Bounds on the pair-binding energy of a wheel with 8 spokes in the attractive Hubbard model

The nine sites have one orbital each, and the 16 bonds are 1–2–…–9, 1–8, 1–9, 2–9, 3–9, 4–9, 5–9, 6–9 and 7–9. The Hamiltonian is H = −t Σ hᵢⱼ + U Σ nᵢ↑nᵢ↓, where hᵢⱼ = Σσ (c†ᵢσ cⱼσ + h.c.) hops along a bond. Here t = 1 and U = −2, so energies are in units of t.

E(N) is the lowest energy of this finite lattice model with N electrons and any spin. We bound Δ = E(6) + E(4) − 2E(5).

Bounds are rounded outwards (lower ones down, upper ones up). Differences and percentages come from the printed numbers.

The one-electron levels are −4, −1.4142 (twice), 0 (twice), 1.4142 (twice) and 2 (twice), so five free electrons leave an open shell, with three in the two orbitals at −1.4142.

energy | N = 4 | N = 5 | N = 6 | second difference
free electrons | −10.8284 | −12.2426 | −13.6568 | 0.0000
least interaction energy | −4 | −4 | −6 | −2
best determinant found (upper bounds) | −11.904 | −13.595 | −15.656 | −0.370
Lanczos vector (upper bounds) | −12.280 | −13.867 | −16.060 | −0.606

The Lanczos vectors have spins 0, 1/2 and 0. To prove Δ < 0, a lower bound on E(5) must exceed the mean of its neighbours' upper bounds, −14.17. For each N we minimize ⟨H⟩ over moments for which ⟨A†B⟩ is a positive semidefinite matrix and ⟨A†(Σnᵢ − N)⟩ = 0, averaging over the 16 permutations of the sites that preserve H, and verify the dual solution in interval arithmetic. For N = 5 every multiplet has a member with total Sᶻ = ½, so that is fixed too. Rung 0 draws A and B from 1, cᵢσ, nᵢ, nᵢ↑nᵢ↓, cᵢ↑cᵢ↓ and the spins Sᵢ, and each later rung adds a family, all together with adjoints, spin-rotated images and i ↔ j.

rung | added | most moments | seconds | E(4) ≥ | E(5) ≥ | E(6) ≥ | Δ ≥ | Δ ≤
0 | – | 59 | 0.2 | −14.829 | −16.243 | −19.657 | −6.752 | 4.146
1 | nᵢ↓cᵢ↑ on the 9 sites | 81 | 0.2 | −12.739 | −14.415 | −16.359 | −1.364 | 0.490
2 | c†ⱼ↓cᵢ↑cᵢ↓ on the 16 bonds | 210 | 0.4 | −12.682 | −14.308 | −16.341 | −1.289 | 0.276
3 | nᵢcⱼ↑ on the 16 bonds | 391 | 1.4 | −12.450 | −14.105 | −16.214 | −0.930 | −0.130
4 | c†c and cc on all 36 pairs (the D, Q and G conditions) | 677 | 5.7 | −12.296 | −13.933 | −16.113 | −0.675 | −0.474
5 | c†ₖ↓cᵢ↑cᵢ↓ on the 20 pairs i, k two bonds apart | 972 | 11 | −12.292 | −13.912 | −16.087 | −0.645 | −0.516
6 | nᵢcₖ↑ on the 20 pairs i, k two bonds apart | 1144 | 18 | −12.291 | −13.901 | −16.082 | −0.639 | −0.538
7 | Sᶻᵢcⱼ↑ + S⁻ᵢcⱼ↓ on the 16 bonds | 1556 | 31 | −12.286 | −13.892 | −16.076 | −0.628 | −0.556

Rung 3 is the first to prove Δ < 0, so no chemical potential makes N = 5 the ground state. Moving one electron between two separate copies that hold 5 each lowers their total energy by 0.556 to 0.628. Rung 4 shows that the determinants' −0.370 is too high. The last brackets on the three energies are 0.006, 0.025 and 0.016 wide, which makes that on Δ 0.072 wide, or 12% of the trial states' |Δ|.

Rung 7 gives these bounds when it is told less about the sector. With only the mean number fixed, it admits an equal mixture of 4 and 6 electrons, so no list of operators could prove Δ < 0.

rung 7 with | E(4) ≥ | E(5) ≥ | E(6) ≥ | Δ ≥ | Δ ≤
no condition on Sᶻ | −12.286 | −14.120 | −16.076 | −0.628 | −0.100
only ⟨Σnᵢ⟩ = N | −12.286 | −14.191 | −16.076 | −0.628 | 0.042

These are some of the last rung's uncertified moments, with the symmetry-averaged trial states' in brackets.

moment | N = 4 | N = 5 | N = 6
⟨n₁⟩ | 0.413 (0.413) | 0.540 (0.540) | 0.667 (0.667)
⟨n₉⟩ | 0.699 (0.700) | 0.680 (0.681) | 0.663 (0.663)
Σ⟨nᵢ↑nᵢ↓⟩ | 0.881 (0.874) | 0.999 (0.966) | 1.445 (1.422)

Around other electron numbers, rung 7 gives:

N | E(N) ≥ | E(N) ≤ | Δ ≥ | trial Δ | Δ ≤
2 | −8.409 | −8.408 | – | – | –
3 | −10.025 | −10.024 | −0.647 | −0.640 | −0.638
4 | −12.286 | −12.280 | 0.643 | 0.669 | 0.681
5 | −13.892 | −13.867 | −0.628 | −0.606 | −0.556
6 | −16.076 | −16.060 | 1.417 | 1.494 | 1.526
7 | −16.811 | −16.759 | −0.686 | −0.618 | −0.514
8 | −18.128 | −18.076 | 0.636 | 0.749 | 0.853
9 | −18.705 | −18.644 | – | – | –